Choosing moments to bound the energy of a Möbius ladder with 3 rungs in the attractive Hubbard model

The six sites have one orbital each, and the nine bonds are 1–2–3–4–5–6, 1–4, 1–6, 2–5 and 3–6. The Hamiltonian is H = −t Σ hᵢⱼ + U Σ nᵢ↑nᵢ↓, where hᵢⱼ = Σσ (c†ᵢσ cⱼσ + h.c.) hops along a bond. Here t = 1 and U = −4, so energies are in units of t.

E₀ is the lowest energy of this finite lattice model with five electrons. Which of 10 families of constraints raise a lower bound on it most cheaply?

Bounds are rounded outwards (lower ones down, upper ones up, after a tiny safety margin that can shift even round values). Unless stated otherwise, gaps and percentages come from the printed numbers.

The one-electron levels are ±3 and 0 (four times), so five free electrons leave an open shell, with three in the four orbitals at 0, at a total of −6.00. With the interaction, the best determinant found gives E₀ ≤ −11.8915, and a Lanczos vector of spin 1/2 over 300 determinants gives E₀ ≤ −12.1951. Their difference, 0.3036, serves as the correlation energy.

A ground state chosen with total Sᶻ = ½ makes the matrix ⟨A†B⟩ positive semidefinite for A, B in any list of operators, and has ⟨A†(Σnᵢ − 5)⟩ = ⟨A†(Sᶻ − ½)⟩ = 0, so the least ⟨H⟩ under these conditions is a lower bound. The first list has 1, cᵢσ, nᵢ, nᵢ↑nᵢ↓, cᵢ↑cᵢ↓, the spins Sᵢ and their adjoints. Operators that lead to an impossible sector are set to annihilate the state. Averaging over the 72 permutations of the sites that preserve H leaves 23 unknown moments, and the bound is −14.0001, which up to rounding is the free value plus U for two pairs.

At site 1 the equations of motion are
  [c₁↑, H] = −c₂↑ − c₄↑ − c₆↑ − 4n₁↓c₁↑,
  [n₁↓c₁↑, H] = −4n₁↓c₁↑ − (n₁↓c₂↑ − S⁻₁c₂↓ + c†₂↓c₁↑c₁↓) − (n₁↓c₄↑ − S⁻₁c₄↓ + c†₄↓c₁↑c₁↓) − (n₁↓c₆↑ − S⁻₁c₆↓ + c†₆↓c₁↑c₁↓).
They suggest some of these 10 candidates, each taken together with adjoints, spin-rotated images and i ↔ j:
- Hubbard operators: nᵢ↓cᵢ↑ on the 6 sites
- bond hops: c†ᵢσ cⱼσ′ on the 9 bonds
- bond pairs: cᵢσ cⱼσ′ on the 9 bonds
- spin-dressed electrons: Sᶻᵢcⱼ↑ + S⁻ᵢcⱼ↓ on the 9 bonds
- pair-dressed holes: c†ⱼ↓cᵢ↑cᵢ↓ on the 9 bonds
- electron triples: cᵢ↑cᵢ↓cⱼ↑ on the 9 bonds
- distant pair dressings: c†ₖ↓cᵢ↑cᵢ↓ on the 6 pairs i, k two bonds apart
- distant hops: c†ᵢσ cₖσ′ on the 6 pairs i, k two bonds apart
- four-site density matrices: ρ ⪰ 0 on the 15 connected sets of four
- stationarity conditions: ⟨[H, A†B]⟩ = 0, true of any eigenstate, for A and B of the form cᵢ↑ or nᵢ↓cᵢ↑

Each round tries every candidate left. The table gives the share of the remaining gap that it closes, and in brackets the moments that it adds. Of those that close at least 2% and a third of the round's largest share, the best per added moment is kept. A row ends when its family is kept. We stop after six rounds. Figures for sets whose bounds aren't printed use unrounded values.

candidate | round 1 | round 2 | round 3 | round 4 | round 5 | round 6
Hubbard operators | 45% (8)
bond hops | 3% (21) | 0% (19) | 2% (19) | 6% (0) | 38% (0)
bond pairs | 0% (13) | 0% (11) | 0% (9) | 1% (0) | 0% (0) | 0% (0)
spin-dressed electrons | 0% (19) | 3% (19) | 3% (26) | 6% (0) | 14% (0) | 20% (0)
pair-dressed holes | 0% (15) | 12% (17) | 7% (25) | 16% (0) | 32% (0) | 14% (0)
electron triples | 0% (18) | 0% (14) | 0% (8) | 0% (0) | 0% (0) | 0% (0)
distant pair dressings | 0% (13) | 27% (15)
distant hops | 0% (21) | 17% (19) | 16% (14) | 22% (0)
four-site density matrices | 44% (786) | 66% (778) | 62% (763)
stationarity conditions | 0% (4) | 0% (4) | 0% (4) | 4% (0) | 2% (0) | 1% (0)

round | added | moments | largest block | seconds for the kept set | E₀ ≥ | gap/correlation energy
1 | Hubbard operators | 31 | 6 | 0.07 | −13.1909 | 328%
2 | distant pair dressings | 46 | 7 | 0.08 | −12.9262 | 241%
3 | four-site density matrices | 809 | 36 | 4.3 | −12.4739 | 92%
4 | distant hops | 809 | 36 | 6.7 | −12.4119 | 71%
5 | bond hops | 809 | 36 | 4.9 | −12.3306 | 45%
6 | spin-dressed electrons | 809 | 36 | 4.4 | −12.3037 | 36%

The distant pair dressings work together with the Hubbard operators: they raise the bound by under 0.001 in round 1, but by 0.2647 in round 2. Leaving one family out of the final set multiplies its gap by 2.5 (Hubbard operators), 1.46 (distant pair dressings), 2.4 (four-site density matrices), 2.2 (distant hops), 1.73 (bond hops) and 1.25 (spin-dressed electrons).

Here are some uncertified moments of the optima found, beside the symmetry-averaged trial state's. Spin correlations are left out where the energy needn't fix them yet.

moment | round 1 | round 2 | round 6 | trial state
⟨n₁↑n₁↓⟩ | 0.312 | 0.303 | 0.292 | 0.285
⟨h₁₂⟩ | 0.633 | 0.628 | 0.589 | 0.595
⟨S₁·S₂⟩ | – | – | −0.020 | −0.023

The mean occupations per one-electron orbital, each rounded on its own, are:

level | round 1 | round 2 | round 6 | trial state
−3.000 | 1.899 | 1.908 | 1.869 | 1.885
0.000 | 0.775 | 0.767 | 0.758 | 0.754
3.000 | 0.0002 | 0.023 | 0.101 | 0.100

With the multipliers checked in interval arithmetic, the families kept give −12.3037 ≤ E₀ ≤ −12.1951. For other values of U, here is the bracket with the first list and Hubbard operators, and the share of it that one more family closes.

U | −8 | −2 | 1 | 2 | 4 | 8 | 16
E₀ ≤ | −19.456 | −8.912 | −5.399 | −4.912 | −4.195 | −3.456 | −3.050
E₀ ≥ | −20.775 | −9.506 | −5.730 | −5.506 | −5.191 | −4.775 | −4.314
bond hops | 0% | 0% | 0% | 0% | 0% | 0% | 0%
bond pairs | 0% | 0% | 0% | 0% | 0% | 0% | 0%
spin-dressed electrons | 3% | 3% | 51% | 47% | 44% | 42% | 41%
pair-dressed holes | 9% | 10% | 1% | 1% | 1% | 1% | 1%
electron triples | 0% | 0% | 0% | 0% | 0% | 0% | 0%
distant pair dressings | 27% | 22% | 4% | 4% | 5% | 3% | 1%
distant hops | 18% | 13% | 1% | 3% | 8% | 10% | 10%
four-site density matrices | 65% | 68% | 69% | 68% | 66% | 65% | 71%
stationarity conditions | 0% | 0% | 0% | 0% | 0% | 0% | 0%